Three qubits on a chain with Heisenberg exchange, and two modes with transverse and quadrature coupling

With Pauli matrices X, Y, Z and untruncated oscillators a and b, in units of a's quantum,
H = 0.5(Z₁ + Z₂) + Z₃ + X₁X₂ + Y₁Y₂ + Z₁Z₂ + X₂X₃ + Y₂Y₃ + Z₂Z₃ + a†a + 2b†b + 0.5(X₁ + X₂ + X₃)(a + a†) + [0.5i(Y₁ − Y₂ + Y₃)b† + h.c.].
Bound the ground energy E from below, by sums of squares and by constraints on the ground state's moments.

Bounds are rounded outwards (lower ones down, upper ones up). Gaps and percentages come from the printed numbers, unless stated otherwise.

H is real and commutes with Z₁Z₂Z₃(−1)^(a†a + b†b). A Ritz state with up to 8 quanta gives E ≤ −5.30802353, which is S ≈ 0.449 below the uncoupled level at −4.8595. Dropping the squares A†A with A = 0.5(X₁ + X₂ + X₃) + a and 2A†A with A = 0.25i(Y₁ − Y₂ + Y₃) + b leaves −1.125 + 0.5(Z₁ + Z₂) + Z₃ + 0.5(X₁X₂ − X₁X₃ + X₂X₃) + 1.25(Y₁Y₂ + Y₂Y₃) + Z₁Z₂ + Z₂Z₃ − 0.25Y₁Y₃, so E ≥ −5.9115, a gap of 1.3 S.

Any other squares A†A may be dropped too, if what remains acts on the qubits alone. Letting A combine a, a†, b, b† and qubit operators of the same symmetry gives −5.3509, closing 93% of that gap. Further terms in A, the best pair first, with the runners-up in brackets:
Z₁Z₂Z₃b and Z₁Z₂Z₃b†: −5.3258, 97% closed (in their place, the pair with Z₁b would reach about −5.3265 and that with Z₃b −5.3278).
Z₁a and Z₁a†: −5.3164, 99% closed (in their place, the pair with Z₃a would reach about −5.3165 and that with Z₃b −5.3189).
X₁Z₂X₃b and X₁Z₂X₃b†: −5.3131, 99% closed (in their place, the pair with Y₁Y₃b would reach about −5.3138 and that with Z₁Z₂b −5.3141).
Z₃b and Z₃b†: −5.3108, 99.5% closed (in their place, the pair with iX₁Z₂Y₃a would reach about −5.3111 and that with Y₁Y₂Z₃b −5.3112).

Allowing every A that is linear in the oscillators is the same as minimizing ⟨H⟩ over moments of degree 2 with all ⟨A†A⟩ ≥ 0, and gives −5.30823. An eigenstate also has ⟨[H, O]⟩ = 0, which that optimum violates. Of the most violated cases, these four gain most, with shares from unrounded bounds:
[H, Z₁Z₂X₃a] = −0.5Z₁Z₂ − 0.5i(Y₁Z₂X₃ + Z₁Y₂X₃) − 2i(Z₁Y₂a − Z₁Y₃a) − Z₁Z₂X₃a + 2iZ₁Z₂Y₃a − i(Y₁Z₂X₃a² + Y₁Z₂X₃a†a + Z₁Y₂X₃a² + Z₁Y₂X₃a†a) + X₁Z₂X₃ab − X₁Z₂X₃b†a − Z₁X₂X₃ab + Z₁X₂X₃b†a − Z₁Z₂Z₃ab + Z₁Z₂Z₃b†a has the mean −0.0031. Imposed alone, it closes under 1% of what is left.
[H, iY₃a] = −0.5Z₃ − 0.5i(X₁Y₃ + X₂Y₃) + 2X₃a − iY₃a − 2(X₂Z₃a − Z₂X₃a) − Z₃a² − Z₃a†a has the mean 0.0029. Imposed alone, it closes under 1% of what is left.
[H, X₃a] = −0.5 − 0.5(X₁X₃ + X₂X₃) − X₃a + 2iY₃a − 2i(Y₂Z₃a − Z₂Y₃a) − Z₃ab + Z₃b†a has the mean 0.0025. Imposed alone, it closes under 1% of what is left.
[H, Y₁Y₂X₃a] = −0.5Y₁Y₂ + 0.5i(Y₁Z₂X₃ + Z₁Y₂X₃) + 2i(Y₁Z₂a − Y₁Z₃a) − i(X₁Y₂X₃a + Y₁X₂X₃a) − Y₁Y₂X₃a + 2iY₁Y₂Y₃a + i(Y₁Z₂X₃a² + Y₁Z₂X₃a†a + Z₁Y₂X₃a² + Z₁Y₂X₃a†a) − Y₁Y₂Z₃ab + Y₁Y₂Z₃b†a has the mean −0.0024. Imposed alone, it closes under 1% of what is left.
A ground state has ⟨O†[H, O]⟩ ≥ 0 as well, since O cannot lower its energy. The cases that limit the fourth moments are
O = a²: ⟨X₁a†²a + X₂a†²a + X₃a†²a + 2a†²a²⟩ ≤ 0.
O = ab: ⟨0.5i(Y₁a†b†a − Y₂a†b†a + Y₃a†b†a) + 0.5(X₁a†b†b + X₂a†b†b + X₃a†b†b) + 3a†b†ab⟩ ≤ 0.
O = b²: ⟨i(Y₁b†²b − Y₂b†²b + Y₃b†²b) + 4b†²b²⟩ ≤ 0.

In the table O runs over the products whose commutator fits the degree, and ⟨Oᵢ†[H, Oⱼ]⟩ is a positive matrix. A row keeps the bound from a subset of its constraints if that came out higher.
constraints | moments | lower bound | gap/S | time
degree 2: squares | 251 | −5.30823 | 4.6e-4 | 0.1 s
and [H, O] | 251 | −5.308075 | 1.1e-4 | 0.1 s
and O†[H, O] | 251 | −5.308072 | 1.1e-4 | 0.3 s
degree 4: squares alone | 1143 | −5.30823 | 4.6e-4 | 4 s
and O†[H, O] for O = a², ab, b² | 1143 | −5.3080259 | 5.3e-6 | 4 s
and [H, O] | 1143 | −5.30802426 | 1.6e-6 | 4 s
and O†[H, O] | 1143 | −5.30802426* | 1.6e-6 | 30 s
*Proved, but the solver was too inaccurate to tell whether these constraints give more.
Squares of degree 4 alone gain nothing, as their quartic terms cannot cancel. The solver's residuals are bounded with the ground state's ‖aᵏψ‖ ≤ 1.5ᵏ and ‖bᵏψ‖ ≤ 0.75ᵏ, which follow from taking those powers for O. Maximizing ⟨H⟩ under the last row's constraints gives E ≤ −5.295 with no trial state.

With ⟨H⟩ held below the Ritz bound, the sixth row encloses these moments of the equal mixture of ground states:
moment | first row's optimum (uncertified) | proved
⟨Z₁⟩ | −0.498 | [−0.4984, −0.4983]
⟨Z₂⟩ | 0.294 | [0.2940, 0.2941]
⟨Z₃⟩ | −0.634 | [−0.6342, −0.6341]
⟨X₁X₂⟩ | −0.647 | [−0.6472, −0.6471]
⟨Y₁Y₂⟩ | −0.764 | [−0.7636, −0.7635]
⟨Z₁Z₂⟩ | −0.677 | [−0.6773, −0.6772]
⟨X₂X₃⟩ | −0.535 | [−0.5348, −0.5347]
⟨Y₂Y₃⟩ | −0.647 | [−0.6473, −0.6472]
⟨Z₂Z₃⟩ | −0.570 | [−0.5705, −0.5704]